Density-matrix bounds for thionyl fluoride (SOF₂) as its S–F bonds stretch, (6e, 6o)

The model geometry is Cs, with these bond lengths in Å: each S–F 1.62; S–O 1.44. Angles: F1–S–F2 93°, F1–S–O 107°. From there S–F1 and S–F2 are set to r = 1.4, 1.62, 1.9, 2.3, 2.8 and 3.2 Å, the pieces moving rigidly. At each point H is the Coulomb Hamiltonian of 6 electrons in the 6 natural orbitals of a ¹A′ CASSCF/def2-SVP solution, with 18 inner orbitals (12 a′, 6 a″) kept full. This finite model is defined by its integrals in double precision, and its lower bounds say nothing about the continuum.

Orbitals at 1.62 Å (Cs labels; main atomic weights; outer means beyond the valence shells):
1 (a′): σ(S–O); O 2p 55%, S 3p 29%
2 (a′): σ(S–F); F 2p 62%, S 3p 17%
3 (a″): σ(S–F); F 2p 78%, S 3p 13%
4 (a′): σ*(S–F, S–O); S 3p 37%, F 2p 22%, S 3s 17%
5 (a″): mixed; S 3p 44%, F 2p 15%, non-valence 29%
6 (a′): partly outer

E(r) is H's lowest singlet eigenvalue, in millihartree (mEh) from −670.830 hartree. The correlation energy will mean its depth below the restricted Hartree–Fock solution of H that is reached from Φ, the closed-shell determinant of these orbitals with most weight in that state. How do the lower bounds hold up along this path, and do MP2 or coupled cluster fall below them?

Energy bounds are rounded outwards (lower ones down, upper ones up), and MP2, CCSD and CCSD(T) energies towards E. The bounds' gaps, and the percentages that follow, come from the printed numbers, and are rounded up where marked ≤.

⟨H⟩ is linear in the one- and two-electron density matrices (the moments), so its minimum under conditions that every state obeys is a lower bound, here certified in interval arithmetic. The minimizing moments are called the optimum. With annihilators a, occupations n = a†a and their total N, ⟨B†B⟩ ≥ 0 for any linear combination B of monomials aa (D), a†a† (Q) or a†a (G). For aaa (T1) or a†aa (T2), the three-electron terms cancel in ⟨B†B + BB†⟩ ≥ 0. The moments are spin-invariant, and obey the sum rules ⟨X(N − 6)⟩ = ⟨XS_z⟩ = 0 for X = 1 or a†a.

Full CI gives the trial state Ψ (¹A′), which is numerically exact, so the gaps below are the lower bounds' own slack.
r | natural occupations | weight of Φ | correlation energy | E ≤
1.4 Å | 1.99 1.99 1.99 0.02 0.01 0.01 | 0.98 | 48.6 | 6.057
1.62 Å | 1.98 1.97 1.97 0.04 0.02 0.01 | 0.97 | 65.9 | −65.907
1.9 Å | 1.98 1.92 1.92 0.10 0.07 0.01 | 0.91 | 101 | −13.818
2.3 Å | 1.98 1.72 1.68 0.31 0.30 0.01 | 0.71 | 196 | 63.274
2.8 Å | 1.98 1.37 1.32 0.66 0.66 0.01 | 0.43 | 339 | 102.117
3.2 Å | 1.99 1.16 1.14 0.86 0.84 0.01 | 0.28 | 427 | 109.076

Lower bounds, with each gap as a share of the correlation energy:
r | DQ | DQG | DQG+T1 | DQG+T1+T2
1.4 Å | −24.2 (62%) | 5.670 (0.80%) | 6.011 (0.095%) | 6.055 (≤ 0.0042%)
1.62 Å | −101.2 (54%) | −66.541 (0.96%) | −66.013 (0.16%) | −65.911 (0.0061%)
1.9 Å | −63.7 (49%) | −15.629 (1.8%) | −14.294 (0.47%) | −13.846 (0.028%)
2.3 Å | −55.1 (60%) | 57.40 (3.0%) | 60.70 (1.3%) | 63.021 (0.13%)
2.8 Å | −96.1 (58%) | 95.84 (1.9%) | 99.96 (0.64%) | 101.861 (0.076%)
3.2 Å | −119 (53%) | 105.42 (0.86%) | 108.133 (0.22%) | 109.005 (0.017%)
mean seconds | 0.03 | 0.06 | 0.1 | 0.5

Next is the DQG optimum, uncertified. An eigenvalue is the least value of a condition's mean square over B with coefficients of norm 1 (– if above −10⁻⁵).
r | DQG gap | largest difference from Ψ's occupations | T1 eigenvalue | T2 eigenvalue | gap closed by T1
1.4 Å | 0.387 | 0.0003 | −0.00037 | −0.00072 | 88%
1.62 Å | 0.634 | 0.0007 | −0.00087 | −0.0013 | 83%
1.9 Å | 1.811 | 0.0038 | −0.0029 | −0.0053 | 74%
2.3 Å | 5.874 | 0.011 | −0.014 | −0.024 | 56%
2.8 Å | 6.277 | 0.024 | −0.056 | −0.096 | 66%
3.2 Å | 3.656 | 0.042 | −0.075 | −0.12 | 74%

At 1.62 Å, Ψ has the leading weights |222000⟩ 0.966, |211110⟩ 0.010, |202200⟩ 0.0039 (digits are occupations of that point's natural orbitals, in order). The DQG optimum violates T2, for example on orbitals 4 [σ*(S–F, S–O)], 5 [mixed] and 6 [partly outer]. Take B₁ = a†₅↓a₆↑a₅↑ and B₂ = a†₅↓a₅↑a₄↑ (braces are anticommutators).
rounded mean of | Ψ | DQG
{B₁†, B₁} = n₅↑(1−n₅↓)n₆↑ + (1−n₅↑)n₅↓(1−n₆↑) = n₅↓ − n₅↑n₅↓ + n₅↑n₆↑ − n₅↓n₆↑ | 0.00541 | 0.00502
{B₂†, B₂} = n₄↑n₅↑(1−n₅↓) + (1−n₄↑)(1−n₅↑)n₅↓ | 0.00057 | 0.00009
{B₁†, B₂} = −[n₅↑(1−n₅↓) − (1−n₅↑)n₅↓]a†₆↑a₄↑ = −(n₅↑ − n₅↓)a†₆↑a₄↑ | −0.00171 | −0.00135
In the last column the cross term's size exceeds the Cauchy–Schwarz limit √(0.00502×0.00009) = 0.00067. For B = B₁ + 3B₂, ⟨B†B + BB†⟩ = 0.00502 + 9×0.00009 − 6×0.00135 = −0.00227, against 0.00028 in Ψ. Alone, this 2×2 block gives E ≥ −66.517, closing 3.8% of the gap.

That optimum also violates T1, for example on orbitals 3 [σ(S–F)], 4 [σ*(S–F, S–O)], 5 [mixed] and 6 [partly outer]. Take B₁ = a₆↑a₅↑a₃↓ and B₂ = a₅↑a₄↑a₃↓.
rounded mean of | Ψ | DQG
{B₁†, B₁} = n₃↓n₅↑n₆↑ + (1−n₃↓)(1−n₅↑)(1−n₆↑) = 1 − n₃↓ − n₅↑ − n₆↑ + n₃↓n₅↑ + n₃↓n₆↑ + n₅↑n₆↑ | 0.00678 | 0.00628
{B₂†, B₂} = n₃↓n₄↑n₅↑ + (1−n₃↓)(1−n₄↑)(1−n₅↑) | 0.00070 | 0.00008
{B₁†, B₂} = −[n₃↓n₅↑ − (1−n₃↓)(1−n₅↑)]a†₆↑a₄↑ = (1 − n₃↓ − n₅↑)a†₆↑a₄↑ | −0.00212 | −0.00155
In the last column the cross term's size exceeds the Cauchy–Schwarz limit √(0.00628×0.00008) = 0.00071. For B = B₁ + 3B₂, ⟨B†B + BB†⟩ = 0.00628 + 9×0.00008 − 6×0.00155 = −0.00230, against 0.00036 in Ψ. Alone, this 2×2 block gives E ≥ −66.528, closing 2.1% of the gap.

At 2.8 Å, where the DQG gap is largest in mEh, Ψ has the leading weights |222000⟩ 0.430, |211110⟩ 0.215, |220020⟩ 0.114. The DQG optimum violates T1, for example on orbitals 2 [σ(S–F)] and 4, 5 [mixed]. Take B₁ = a₅↓a₅↑a₂↑ and B₂ = a₄↓a₄↑a₂↑.
rounded mean of | Ψ | DQG
{B₁†, B₁} = n₂↑n₅↑n₅↓ + (1−n₂↑)(1−n₅↑)(1−n₅↓) = 1 − n₂↑ − n₅↑ − n₅↓ + n₂↑n₅↑ + n₂↑n₅↓ + n₅↑n₅↓ | 0.223 | 0.207
{B₂†, B₂} = n₂↑n₄↑n₄↓ + (1−n₂↑)(1−n₄↑)(1−n₄↓) | 0.030 | 0.000
{B₁†, B₂} = [n₂↑ + (1−n₂↑)]a†₅↑a†₅↓a₄↓a₄↑ = a†₅↑a†₅↓a₄↓a₄↑ | 0.078 | 0.095
In the last column B₂ has a mean square of about zero, which by Cauchy–Schwarz leaves no room for such a cross term. For B = B₁ − 2B₂, ⟨B†B + BB†⟩ = 0.207 + 4×0.000 − 4×0.095 = −0.173, against 0.031 in Ψ. Alone, this 2×2 block gives E ≥ 96.38, closing 8.6% of the gap.

That optimum also violates T2, for example on orbitals 2 [σ(S–F)] and 4, 5 [mixed]. Take B₁ = a†₄↓a₅↑a₂↓ and B₂ = a†₅↓a₄↑a₂↓.
rounded mean of | Ψ | DQG
{B₁†, B₁} = n₂↓(1−n₄↓)n₅↑ + (1−n₂↓)n₄↓(1−n₅↑) = n₄↓ − n₂↓n₄↓ + n₂↓n₅↑ − n₄↓n₅↑ | 0.235 | 0.209
{B₂†, B₂} = n₂↓n₄↑(1−n₅↓) + (1−n₂↓)(1−n₄↑)n₅↓ | 0.040 | 0.000
{B₁†, B₂} = −[n₂↓ + (1−n₂↓)]a†₅↑a†₅↓a₄↓a₄↑ = −a†₅↑a†₅↓a₄↓a₄↑ | −0.078 | −0.095
In the last column B₂ has a mean square of about zero, which by Cauchy–Schwarz leaves no room for such a cross term. For B = B₁ + 2B₂, ⟨B†B + BB†⟩ = 0.209 + 4×0.000 − 4×0.095 = −0.171, against 0.083 in Ψ. Alone, this 2×2 block gives E ≥ 96.37, closing 8.4% of the gap.

At 3.2 Å, Ψ has the leading weights |222000⟩ 0.285, |211110⟩ 0.240, |220200⟩ 0.166. The DQG optimum violates T2, for example on orbitals 2 [σ(S–F)] and 3, 5 [mixed]. Take B₁ = a†₂↓a₅↑a₃↑ and B₂ = a†₃↓a₅↑a₂↑.
rounded mean of | Ψ | DQG
{B₁†, B₁} = (1−n₂↓)n₃↑n₅↑ + n₂↓(1−n₃↑)(1−n₅↑) = n₂↓ − n₂↓n₃↑ − n₂↓n₅↑ + n₃↑n₅↑ | 0.329 | 0.247
{B₂†, B₂} = n₂↑(1−n₃↓)n₅↑ + (1−n₂↑)n₃↓(1−n₅↑) | 0.004 | 0.001
{B₁†, B₂} = −[n₅↑ + (1−n₅↑)]a†₃↑a†₃↓a₂↓a₂↑ = −a†₃↑a†₃↓a₂↓a₂↑ | −0.033 | −0.119
In the last column the cross term's size exceeds the Cauchy–Schwarz limit √(0.247×0.001) = 0.016. For B = B₁ + 2B₂, ⟨B†B + BB†⟩ = 0.247 + 4×0.001 − 4×0.119 = −0.225, against 0.213 in Ψ. Alone, this 2×2 block, the better of two tried, gives E ≥ 105.81, closing 11% of the gap.

MP2, CCSD (iterated from the CISD amplitudes) and CCSD(T) are floating-point values for the same H, on the restricted Hartree–Fock solution that Φ relaxes to. A value below a lower bound is marked with the first rung that shows it. A – means that the method was not run, the reference being too poor, or did not converge. Unmarked values lie above E.
r | HOMO–LUMO gap (hartree) | MP2 | CCSD | CCSD(T)
1.4 Å | 1.54 | 19.6 | 6.086 | 6.063
1.62 Å | 1.16 | −45.0 | −65.810 | −65.889
1.9 Å | 0.72 | 23.0 | −13.44 | −13.802
2.3 Å | 0.43 | 142.0 | 64.35 | 62.32 < DQG+T1+T2
2.8 Å | 0.27 | 219.8 | 89.2 < DQG | 85.8 < DQG
3.2 Å | 0.16 | 226.6 | – | –
CCSD(T) is below this H's exact energy at 2.3 Å and 2.8 Å, at 2.8 Å by at least 101.861 − 85.8 = 16.061 mEh (4.7% of the correlation energy). CCSD is below this H's exact energy at 2.8 Å, by at least 101.861 − 89.2 = 12.661 mEh (3.7% of the correlation energy).

One point's lower bound and another's upper bound enclose E(3.2 Å) − E(1.62 Å), which the trial energies put at 174.983.
conditions | at least | at most | width over that
DQG | 105.42 − (−65.907) = 171.327 | 109.076 − (−66.541) = 175.617 | 2.5%
DQG+T1 | 108.133 − (−65.907) = 174.04 | 109.076 − (−66.013) = 175.089 | 0.60%
DQG+T1+T2 | 109.005 − (−65.907) = 174.912 | 109.076 − (−65.911) = 174.987 | 0.043%
DQG proves that 1.62 Å is the lowest of these points in this orbital space, whereas DQ cannot rule out 2.8 Å or 3.2 Å.